Delsarte–Yudin bounds for 61 particles on the sphere S³ with the Yukawa repulsion exp(−2r)/r

N = 61 classical particles lie on the unit sphere in ℝ⁴, and r is the chord between two. The energy E sums exp(−2r)/r over all 1830 pairs, and E₀ is its minimum.

Bounds are rounded outwards (lower ones down, upper ones up). Gaps come from the printed bounds, and shares of the gap are rounded so that they add up.

Write exp(−2r)/r as f(t), with t = x·y = 1 − r²/2. The zonal polynomials of S³ are P₁ = t, P₂ = (4t² − 1)/3, P₃ = 2t³ − t, P₄ = (16t⁴ − 12t² + 1)/5, P₅ = (16t⁵ − 16t³ + 3t)/3, P₆ = (64t⁶ − 80t⁴ + 24t² − 1)/7, … By the addition theorem, each structure factor S_k = 1 + (2/61) Σ_pairs P_k(t) is a sum of squares. For h = Σ c_k P_k,
E = 1860.5 c₀ − 30.5 h(1) + Σ_pairs (f − h) + 30.5 Σ_(k≥1) c_k S_k,
so E₀ ≥ 1860.5 c₀ − 30.5 h(1) if h ≤ f and c₁, c₂, … ≥ 0.

Where should h touch f? The uniform moments are ⟨t^j⟩ = 0, 1/4, 0, 1/8, 0, 5/64, 0, 7/128, 0, … If S₁ to S_m vanished, a particle's 60 partners would have Σ t^j = 61⟨t^j⟩ − 1 = −1, 57/4, −1, 53/8, −1, 241/64, −1, 299/128, −1, … up to j = m. Rule m, the Gauss or Radau quadrature for these sums, puts w partners at each root t of a polynomial. As f's derivatives are nonnegative, its Hermite interpolant there is an h ≤ f. Each has c_k ≥ 0, and proves E₀ ≥ 30.5 Σ w f. The last column is the rule's own 1 + Σ w P_(m+1)(t), which no real configuration can make negative. All entries are calculated from the unrounded t and w.
m | polynomial | t (w) | f(t) | lower bound | S_(m+1)
1 | 60t + 1 | −0.017 (60) | 0.04049 | 74.0 | −19
2 | (t + 1)(236t − 53) | −1 (11.82), 0.225 (48.18) | 0.009158, 0.06653 | 101.0 | −21
3 | 224t² + 12t − 53 | −0.514 (29.38), 0.460 (30.62) | 0.01770, 0.1205 | 128.4 | −10
4 | (t + 1)(318t² − 82t − 53) | −1 (4.13), −0.299 (32.69), 0.557 (23.18) | 0.009158, 0.02469, 0.1617 | 140.1 | −10
5 | 94t³ + 12t² − 43t − 2 | −0.721 (14.23), −0.046 (29.18), 0.640 (16.59) | 0.01318, 0.03831, 0.2156 | 148.89 | −5.7
6 | (t + 1)(656t³ − 126t² − 246t + 21) | −1 (1.84), −0.568 (18.59), 0.083 (25.93), 0.676 (13.64) | 0.009158, 0.01636, 0.04924, 0.2488 | 152.24 | −4.9
7 | 496t⁴ + 160t³ − 312t² − 60t + 21 | −0.831 (7.1), −0.382 (19.44), 0.191 (21.78), 0.700 (11.68) | 0.01138, 0.02163, 0.06169, 0.2740 | 153.898 | −1.3
8 | (t + 1)(560t⁴ + 96t³ − 336t² − 36t + 21) | −1 (0.66), −0.763 (8.65), −0.326 (18.78), 0.214 (20.57), 0.704 (11.34) | 0.009158, 0.01246, 0.02364, 0.06500, 0.2784 | 154.105 | 3.1
At m = 9, 32t⁵ + 80t⁴ − 48t² − 6t + 3 has a root outside (−1, 1). Rule 8 has S₁₀ = 6.8, S₁₁ = −2.8, S₁₂ = −1.1, S₁₃ = 1.2, S₁₄ = 1.2.

For an explicit h of degree 5, round the nodes to −0.7, −0.7, 0, 0, 0.6, 0.6 (doubled where h is tangent). Calculated unrounded and shown to 5 decimals, f's divided differences are
order 0: 0.01357, 0.01357, 0.04179, 0.04179, 0.18688, 0.18688
order 1: 0.01871, 0.04032, 0.08, 0.24181, 0.65148
order 2: 0.03086, 0.05669, 0.26968, 0.68278
order 3: 0.0369, 0.16384, 0.6885
order 4: 0.09764, 0.40359
order 5: 0.23534
h = 0.01357 + 0.01871(t + 0.7) + 0.03086(t + 0.7)² + 0.0369(t + 0.7)²t + 0.09764(t + 0.7)²t² + 0.23534(t + 0.7)²t²(t − 0.6)
= 0.04179 + 0.08t + 0.06118t² + 0.09123t³ + 0.28591t⁴ + 0.23534t⁵
= 0.09283 + 0.19916 P₁ + 0.20671 P₂ + 0.16329 P₃ + 0.08935 P₄ + 0.04413 P₅.
Here f − h = (t + 0.7)²t²(t − 0.6)² f⁽⁶⁾(ξ)/720 ≥ 0, h(1) = 0.79547 and E₀ ≥ 148.4.

Rule 8 violates S₁₁ ≥ 0. Linear programs go further, with h ≤ f proved in interval arithmetic.
degree | k > 8 held at S_k ≈ 0 | nearest shells t (w) with w ≥ 0.01, uncertified | lower bound | next S_k ≤ −0.002 (k ≤ 26) | seconds
11 | 11 | −0.303 (17.81), 0.219 (20.2), 0.704 (11.29) | 154.129 | S₁₂ = −3.5 | 0.07
12 | 11, 12 | −0.191 (11.79), 0.235 (18.85), 0.705 (11.16) | 154.176 | S₁₃ = −2.4 | 0.08
13 | 11, 12, 13 | −0.027 (9.22), 0.261 (15.93), 0.707 (11.03) | 154.217 | S₁₄ = −0.72 | 0.06
14 | 11, 12, 13, 14 | 0.016 (9.63), 0.271 (14.64), 0.707 (10.99) | 154.227 | S₁₈ = −0.091 | 0.07
26 | 11, 12, 13, 14, 18, 22 | 0.018 (9.6), 0.271 (14.59), 0.707 (10.99) | 154.227 | – | 0.1

The best of 1000 numerical descents has, numerically, 21 kinds of site, with t from −0.968 to 0.763. Its verified energy gives 154.227 ≤ E₀ ≤ 154.665. Random positions average 227.33, so the correlation energy (the amount that the upper bound saves) is 72.67. Relative to the correlation energy, the gap is 111% at degree 1, 74% at 2, 36% at 3, 20% at 4, 7.9% at 5, 3.3% at 6, 1.1% at 7, 0.77% at 8, 0.74% at 11, 0.67% at 12, 0.62% at 13, 0.60% at 14 and 0.60% at 26.

Of the remaining gap of 0.438, Σ (f − h) supplies 38.8% (all shares are uncertified, and from unrounded values). Here the trial's pairs are assigned to the relaxed optimum's nearest shell in t:
r | partners, relaxed | partners, trial | share of gap
0.766 | 11.0 | 11.08 | 32.7%
1.207 | 14.6 | 14.92 | 5.5%
1.402 | 9.60 | 8.89 | 0.1%
1.635 | 4.00 | 6.85 | under 0.1%
1.664 | 11.5 | 8.85 | under 0.1%
1.825 | 4.91 | 4.36 | 0.1%
1.932 | 4.41 | 4.82 | 0.2%
2.000 | 0.053 | 0.23 | 0.2%
The S_k supply 61.2%, with 15.8% from those that the next table leaves out. Forbidding P_k at degree 26 adds the last column to the relative gap. A 0 means zero within the solvers' tolerance.
k | c_k | relaxed S_k | trial S_k | share of gap | loss
1 | 0.229 | 0 | 2.7×10⁻⁸ | under 0.1% | 171%
2 | 0.268 | 0 | 8.2×10⁻⁵ | 0.2% | 98%
5 | 0.116 | 0 | 0.0097 | 7.8% | 16%
6 | 0.0625 | 0 | 0.020 | 8.8% | 6.8%
7 | 0.0261 | 0 | 0.039 | 7.1% | 2.2%
8 | 0.00660 | 0 | 0.42 | 19.5% | 0.028%
9 | 0 | 4.5 | 4.2 | 0% | 0
10 | 0 | 2.9 | 2.2 | 0% | 0
11 | 0.00162 | 0 | 0.18 | 2.0% | 0.090%

No slack term can exceed the gap, so a ground state has every r ≥ 0.36 (by interval bounds on the last f − h; the trial's least is 0.688) and S₁ ≤ 0.438/(30.5c₁) ≤ 0.063, or |Σx| ≤ 2.0.